Free energy of a lattice gas with plaquette interactions

Each site of the infinite square lattice is empty (0) or occupied (1). Every 2×2 block has Boltzmann weight 1 with no particle, just a diagonal pair or four particles; 2 with one particle or just an adjacent pair; and is otherwise forbidden. Bound κ = lim Z^(1/N), where Z sums these weights on a rectangle of N sites with free boundaries. The free energy per site is −kT ln κ.

Bounds are rounded outwards (lower ones down, upper ones up), and the gaps between them come from the printed numbers.

Let λₙ and μₙ be the growth factors of Z per row on an open strip and on a cylinder, with rows of n sites. Building Z column by column instead uses a matrix S that is symmetric, because the weights are mirror symmetric. Rayleigh's principle for S, with half of a strip as trial vector, gives κ^(n−m) ≥ λₙ/λₘ for odd m < n, and tr Sⁿ gives κⁿ ≤ μₙ for even n (Calkin–Wilf).

Each growth factor is the top eigenvalue of a transfer matrix T. Rows equivalent under spatial symmetry form one class. Entry (i, j) sums the weights of all rows of class j that can follow one of class i. Rows that are forbidden, or that nothing can follow, are left out.

Strip of 1, on 0, 1: T = [1 1; 1 1], so λ₁ = 2.
Strip of 2, on 00, 01, 11: T = [1 4 2; 2 3 0; 2 0 1] has the characteristic factor x³ − 5x² − 5x + 17, so λ₂ ≈ 5.3402.
Cylinder of 2, joined both ways round, on 00, 01, 11: T = [1 8 4; 4 5 0; 4 0 1] has the characteristic factor x³ − 7x² − 37x + 107, so μ₂ ≈ 9.6803.
Strip of 3, on 000, 001, 010, 011, 101, 111: T = [1 4 4 8 4 4; 2 6 2 2 4 0; 4 4 4 0 1 0; 4 2 0 2 0 0; 4 8 1 0 4 0; 4 0 0 0 0 1] maps (7, 6, 5, 3, 7, 2) to (111, 94, 79, 46, 109, 30), so 30/2 ≤ λ₃ ≤ 111/7. Numerically, λ₃ ≈ 15.665.
Cylinder of 3, on 000, 001, 011, 111: T = [1 12 24 8; 4 12 2 0; 8 2 4 0; 8 0 0 1] maps (42, 21, 21, 16) to (926, 462, 462, 352), so 462/21 ≤ μ₃ ≤ 926/42. Numerically, μ₃ ≈ 22.018.
Strip of 4, on 0000, 0001, 0010, 0011, 0101, 0110, 0111, 1001, 1011, 1111: T = [1 4 8 8 16 8 16 4 16 8; 2 6 10 8 12 4 4 4 8 0; 4 10 8 4 10 0 0 4 2 0; 4 8 4 6 0 0 0 0 4 0; 8 12 10 0 9 0 0 4 0 0; 8 8 0 0 0 4 0 2 0 0; 8 4 0 0 0 0 2 0 0 0; 4 8 8 0 8 2 0 4 0 0; 8 8 2 4 0 0 0 0 4 0; 8 0 0 0 0 0 0 0 0 1] maps (48, 38, 33, 19, 37, 19, 13, 28, 21, 9) to (2088, 1658, 1436, 826, 1615, 820, 562, 1206, 914, 393), so 1206/28 ≤ λ₄ ≤ 393/9. Numerically, λ₄ ≈ 43.522.
Cylinder of 4, on 0000, 0001, 0011, 0101, 0111, 1111: T = [1 16 32 32 64 16; 4 28 16 20 4 0; 8 16 8 0 0 0; 16 40 0 17 0 0; 16 4 0 0 4 0; 16 0 0 0 0 1] maps (17, 11, 5, 14, 5, 4) to (1185, 756, 352, 950, 336, 276), so 336/5 ≤ μ₄ ≤ 352/5. Numerically, μ₄ ≈ 68.710.

Each eigenvalue lies between a Rayleigh quotient and the largest ratio (Tv)ᵢ/vᵢ of a positive vector (Collatz–Wielandt), and what follows uses those enclosures unrounded, or the exact values. The table skips some odd n, takes the best m, and gives the least gap so far in ln κ over the estimated entropy, Δ ≈ 0.47 per site.
n | m | κ ≥ | κ ≤ | gap/Δ | time
2 | 1 | 2.6700 | 3.1114 | 33% | <0.01 s
3 | 1 | 2.7986 | – | 23% | <0.01 s
4 | 1 | 2.7918 | 2.8791 | 6.0% | <0.01 s
5 | 3 | 2.8300 | – | 3.7% | <0.01 s
6 | 3 | 2.8249 | 2.8498 | 1.5% | <0.01 s
8 | 5 | 2.8347 | 2.8439 | 0.69% | <0.01 s
10 | 7 | 2.8387 | 2.8425 | 0.28% | <0.01 s
12 | 9 | 2.8404 | 2.8420 | 0.12% | 0.03 s
14 | 11 | 2.84122 | 2.84185 | 0.047% | 0.1 s
15 | 13 | 2.84161 | – | 0.018% | 0.1 s
16 | 13 | 2.84153 | 2.84180 | 0.014% | 0.6 s

Parity matters here: λ₃/λ₂ = 2.933 exceeds κ and μ₃^(1/3) = 2.803 is below κ.

Altogether 2.84161 ≤ κ ≤ 2.84180, so 1.044370 ≤ ln κ ≤ 1.044438. With all weights raised to the powers 1 ∓ 0.02, μ₁₆ gives κ ≤ 2.80952 and κ ≤ 2.87458. As ln κ is convex in that power, chords to κ ≥ 2.84161 bound its slope, the mean log weight per site: 0.5678 ≤ ⟨ln w⟩ ≤ 0.5768. So the entropy has 0.4675 ≤ ln κ − ⟨ln w⟩ ≤ 0.4767.